Zero-point energy of ¹¹⁴Cd⁷⁹Br from local energies

The ²Σ⁺ state of ¹¹⁴Cd⁷⁹Br, not rotating and with electron spin ignored, is modelled in cm⁻¹ on the whole line by

H = −0.7087 d²/dx² + V, V = 17440y² + 200y³ + 900y⁴, y = 1 − e⁻ˣ < 1.

Here x = 1.4(r − 2.5) for a bond length r in Å, and the reduced mass 46.619 u gives the kinetic coefficient K = 0.7087. V was fitted to CCSD(T)/def2-TZVPP energies from 2.33 to 2.87 Å (rms error 0.7 cm⁻¹ about its unrounded minimum) and made to keep a single well outside that range; the rounded numbers define H.

Enclose the lowest eigenvalue E₀, and test the spectroscopic formulas for ¹¹⁴Cd⁷⁹Br against it. All claims are about this model, not about experiment.

Bounds, including any figure marked "at least", are rounded outwards (lower ones down, upper ones up). Slacks and percentages come from the printed numbers.

Expanding, V = 17440(x² − 0.9885x³ + 0.6177x⁴ + …). Perturbation theory then gives levels Y₀₀ + ωₑ(v + ½) − ωₑxₑ(v + ½)², with ωₑ = 2√(0.7087·17440) = 222.3486272, ωₑxₑ = 0.6418246 and Dunham's constant Y₀₀ = 0.0126785.

A Morse curve D(y − η)² has levels (2v + 1)√(KD)(1 − η) − K(v + ½)². With D = 17435 and η = −2×10⁻⁵, V minus that curve is about −6.974×10⁻⁶ − 0.6974y + 5y² + 200y³ + 900y⁴, which is at least −0.011 (lowest at y = 0.025). So

E₀ ≥ √(0.7087·17435)·1.00002 − 0.7087/4 − 0.011 ≥ 110.972.

For A = d/dx + W(y), H = K A†A + U with U = V − KW² + K(1 − y)dW/dy, so E₀ ≥ min U. A linear W repeats the Morse comparison. A term wy² in W would cancel the 200y³ at w ≈ 0.899, and keeps U bounded below for |w| < √(900/0.7087) = 35.6. Take

W = −0.49427 + 156.894y + 0.9y²,
U ≈ 111.0176 + 0.001414y − 5.811y² − 0.1434y³ + 899.4y⁴.

U has minima 111.0082 at y = −0.057 and 111.0083 at y = 0.057, so E₀ ≥ 111.008. That removes 66% of the Morse bound's slack. It is still 0.018 under the best upper bound below, 111.0264658. In an uncertified grid solution the discarded K⟨A†A⟩ accounts for under 10⁻⁵ cm⁻¹, and the rest is the mean of U above the bound.

From above, take φ = exp(−156.51x − 157e⁻ˣ). Integrating by parts, 314⟨yⁿ⁺¹⟩ = (0.98 − n)⟨yⁿ⟩ + n⟨yⁿ⁻¹⟩, so ⟨y⟩ = 0.003121, ⟨y²⟩ = 0.00318451458, ⟨y³⟩ = 9.5345×10⁻⁶ and ⟨y⁴⟩ = 3.03640×10⁻⁵. The kinetic energy is 0.7087·156.51/2, and

E₀ ≤ ⟨H⟩ ≈ 55.4593185 + 55.5379344 + 0.0019069 + 0.0273276, at most 111.026488.

The local energy Hφ/φ ≈ 111.096 − 2.225y − 28.75y² + 200y³ + 900y⁴ has variance σ² = 0.012171. Also V ≥ 17450(y + 7×10⁻⁵)² − 0.2, which puts E₁ above 331.8. Temple's inequality, E₀ ≥ ⟨H⟩ − σ²/(E₁ − ⟨H⟩), then lowers ⟨H⟩ by 0.012171/(331.8 − 111.026488) ≈ 0.0000551, to E₀ ≥ 111.026432.

Now multiply φ by a polynomial F(y). Any positive ψ gives Barta's bound E₀ ≥ min Hψ/ψ, which is the factorization with W = −ψ′/ψ; a linear program chooses F for it. Temple's bound uses the F of lowest energy (Ritz's). Each slack is the distance below 111.0264658, relative to the anharmonic shift |E₀ − ωₑ/2| = 0.148.

degree ≤ | Barta | slack | Temple | slack | Ritz (upper) | time
0 | 110.16 | 585% | 111.026432 | 0.023% | 111.026488 | 200 ms
2 | 110.982 | 30% | 111.026444 | 0.015% | 111.026477 | 400 ms
4 | 111.004 | 15% | 111.0264656 | 0.00014% | 111.0264659 | 400 ms
6 | 111.02591 | 0.38% | 111.0264657 | 6.8×10⁻⁵% | 111.0264658 | 800 ms
8 | 111.026455 | 0.0073% | 111.0264657 | 6.8×10⁻⁵% | 111.0264658 | 1.2 s

Barta's certificate for degree ≤ 6 is F = 1 + 0.0044397y + 0.049296y² − 0.2587y³ − 1.214y⁴ − 0.866y⁵ + 1.29y⁶. Its local energy dips to 111.025917 at y = −0.111, 111.025916 at y = −0.008 and 111.025916 at y = 0.088, while φ has an rms width of 0.056 in y. Sturm's theorem shows that neither F nor (H − 111.02591)(Fφ)/φ has a root with y ≤ 1.

Barta's bound passes Temple's for φ alone at degree 8. For ¹¹⁴Cd⁷⁹Br the best enclosure is 111.0264657 ≤ E₀ ≤ 111.0264658 cm⁻¹. Hence ωₑ/2 = 111.174 is too high by at least 0.14, ωₑ/2 − ωₑxₑ/4 = 111.0139 is too low by at least 0.012 and ωₑ/2 − ωₑxₑ/4 + Y₀₀ = 111.0265360 is too high by at least 7.0×10⁻⁵.

Gaps and ratios use the printed bounds unless stated. Intermediate decimals and uncertified values are each rounded from full precision, but the tested formulas use the printed constants. The final lower bound is the table's at degree 6, and the worked certificates are lower rungs.